Lower bounds from smaller clusters, for π⁺ π⁺ π⁻ μ⁻

Four point charges move in continuous three-dimensional space, with H = Σ pᵢ²/2mᵢ + Σᵢ<ⱼ qᵢqⱼ/rᵢⱼ and ħ = 1. Particles 1 to 4 are π⁺, π⁺, π⁻, μ⁻, with charges +1, +1, −1, −1 and masses 1.321, 1.321, 1.321, 1 in muon masses, so that energies are in muonic hartree. Only Coulomb forces act, and nothing decays. E is the bottom of the spectrum, at zero total momentum, with identical particles symmetric in space. Labels such as 13 name groups of particles. Bound E by splitting H.

Bounds are rounded outwards (lower ones down, upper ones up), with each ν in the sums over pairs rounded down. Gaps, and percentages of them, come from the printed numbers.

If H is split into pieces, E is at least the sum of their ground energies. An attraction −g/r with kinetic energy νk²/2, where the momentum k is conjugate to the separation, has the ground energy −g²/(2ν). An isolated pair has ν = 1/mᵢ + 1/mⱼ:
attracting pairs | g | ν | energy alone
13, 23 | 1 | 1/1.321 + 1/1.321 | −0.3303
14, 24 | 1 | 1/1.321 + 1 | −0.2846

Drop the repulsions (12, 34) and divide each particle's kinetic energy equally among its attractions. Rounded down, the pairs get ν₁₃ = ν₂₃ = 0.7570; ν₁₄ = ν₂₄ = 0.8785, so E ≥ −½[2 × 1/0.7570 + 2 × 1/0.8785] ≥ −2.4594. Better, particle 1 gives 0.58 to 13 and 0.42 to 14; 2 gives 0.58 to 23 and 0.42 to 24; 3 gives 0.5 to 13 and 0.5 to 23; 4 gives 0.5 to 14 and 0.5 to 24. Then ν₁₃ = ν₂₃ = 0.8175; ν₁₄ = ν₂₄ = 0.8179, and E ≥ −½[2 × 1/0.8175 + 2 × 1/0.8179] ≥ −2.4459.

At zero total momentum p₁ can be eliminated, and any combination Σcₙpₙ with cⱼ − cᵢ = 1 (and c₁ = 0) is conjugate to the separation of i and j. A semidefinite program picks
k₁₃ = 0.607p₂ + p₃ + 0.423p₄, ν₁₃ = 1.142
k₁₄ = 0.522p₂ + 0.364p₃ + p₄, ν₁₄ = 1.231
k₂₃ = −0.607p₂ + 0.393p₃ − 0.184p₄, ν₂₃ = 1.142
k₂₄ = −0.522p₂ − 0.158p₃ + 0.478p₄, ν₂₄ = 1.231
To three decimals, Σνk² is 1.512p₂² + 1.512p₃² + 1.755p₄² + 1.512p₂·p₃ + 1.512p₂·p₄ + 1.511p₃·p₄, and twice the kinetic energy is 1.514p₂² + 1.514p₃² + 1.757p₄² + 1.514p₂·p₃ + 1.514p₂·p₄ + 1.514p₃·p₄. Unrounded, the latter minus the former is positive semidefinite. So E ≥ −½[2 × 1/1.142 + 2 × 1/1.231] ≥ −1.6881.

A triple can also keep part of a repulsion. Each takes a positive part of the kinetic form, which fixes its three ν (rounded here, with their shares of the isolated values; the rest of each is spent in triples that lack that pair). Its energy is at least inf (hφ)/φ for its Hamiltonian h and any φ > 0 (Barta). Here log φ is a polynomial of 255 terms in compactified distances, and Bernstein expansions verify the infimum. With optimized shares:
134 (and likewise 234): potential −0.44/r₁₃ − 0.54/r₁₄ + 0.5/r₃₄, with ν₁₃ = 0.6610 (44%), ν₁₄ = 0.8724 (50%), ν₃₄ = 0.1051 (6.0%). Its pair 14 alone would have −0.1671, and the triple is above −0.17286.
123: potential −0.56/r₁₃ − 0.56/r₂₃ + 0.58/r₁₂, with ν₁₃ = 0.8199 (54%), ν₂₃ = 0.8199 (54%), ν₁₂ = 0.1111 (7.3%). Its pair 13 alone would have −0.1912, and the triple is above −0.20846.
124: potential −0.46/r₁₄ − 0.46/r₂₄ + 0.42/r₁₂, with ν₁₄ = 0.8169 (46%), ν₂₄ = 0.8169 (46%), ν₁₂ = 0.0631 (4.2%). Its pair 14 alone would have −0.1295, and the triple is above −0.15711.
So E ≥ −2 × 0.17286 − 0.20846 − 0.15711 ≥ −0.7113.

Alternatively, keep all six forces. At each distance R of its nuclei, a hydrogen molecule's electrons lie above the clamped curve W(R), which includes 1/R and is bounded below separately. Let −ε(s) be the resulting lower bound on the nuclear motion sk²/2 + W, so that ε(0) = 1.1746. Let 3 and 4 play the molecule's electrons, with an inverse mass of at least a = 0.757, and keep only the relative motion of 1 and 2, whose inverse masses, rounded down, add up to ν = 1.514. Scaling gives s = ν/a ≥ 2, and E ≥ −ε/a = −1.0118/0.757 ≥ −1.3366. Better, give a share θ of the whole potential to this molecule, with a = 0.757, and the rest to a second, of opposite charges, in which 1 and 2 play the electrons, with inverse mass b = 0.7342. What is left lets the nuclei vibrate with s = (1.514 − 2b)/a ≥ 0.06 and (1.757 − 2a)/b ≥ 0.33. So E ≥ −1.1066θ²/a − 1.0380(1 − θ)²/b, whose maximum, near θ = 0.492, is at least −0.7188. The value ε = 1.0118 isn't set by the well, but is all that is proved about W beyond R = 170.

From above, 200 correlated Gaussians give E ≤ −0.6346, in ball arithmetic. Relative to that energy:
pieces | E ≥ | gap | seconds
pairs, equal shares | −2.4594 | 288% | –
pairs, tuned shares | −2.4459 | 285% | –
pairs, mixed momenta | −1.6881 | 166% | 0.04
triples | −0.7113 | 12% | 91
one hydrogen molecule | −1.3366 | 111% | –
two hydrogen molecules | −0.7188 | 13% | –
Thus −0.7113 ≤ E ≤ −0.6346, from the row for triples. Triples close 93% of the gap that pairs leave.

The rest is uncertified. The triples' own trial energies add up to −0.7085, so up to about 3.7% of their gap comes from bounding them, and the rest from the splitting. With the repulsions dropped, the best triples would give about −1.64. In the Gaussian state the repulsion is 0.274 (12) and 0.270 (34), or 52% of the pairs' gap of 1.0535. Each triple's mean in that state exceeds its bound. The last column is the loss, relative to |E|, of the best splitting without that triple and its copies.
triple | mean | excess, over all copies | loss without it
134 (×2) | −0.15318 | 0.03936 | 60%
123 | −0.18973 | 0.01873 | 23%
124 | −0.13860 | 0.01851 | 18%

The relaxations' optimal ⟨1/r⟩, beside the Gaussian state's:
pairs | coupling | pairs' optimum | triples' optimum | Gaussians
12 | +1 | dropped | 0.27 | 0.274
13, 23 | −1 | 0.876 | 0.51 | 0.480
14, 24 | −1 | 0.812 | 0.46 | 0.427
34 | +1 | dropped | 0.26 | 0.270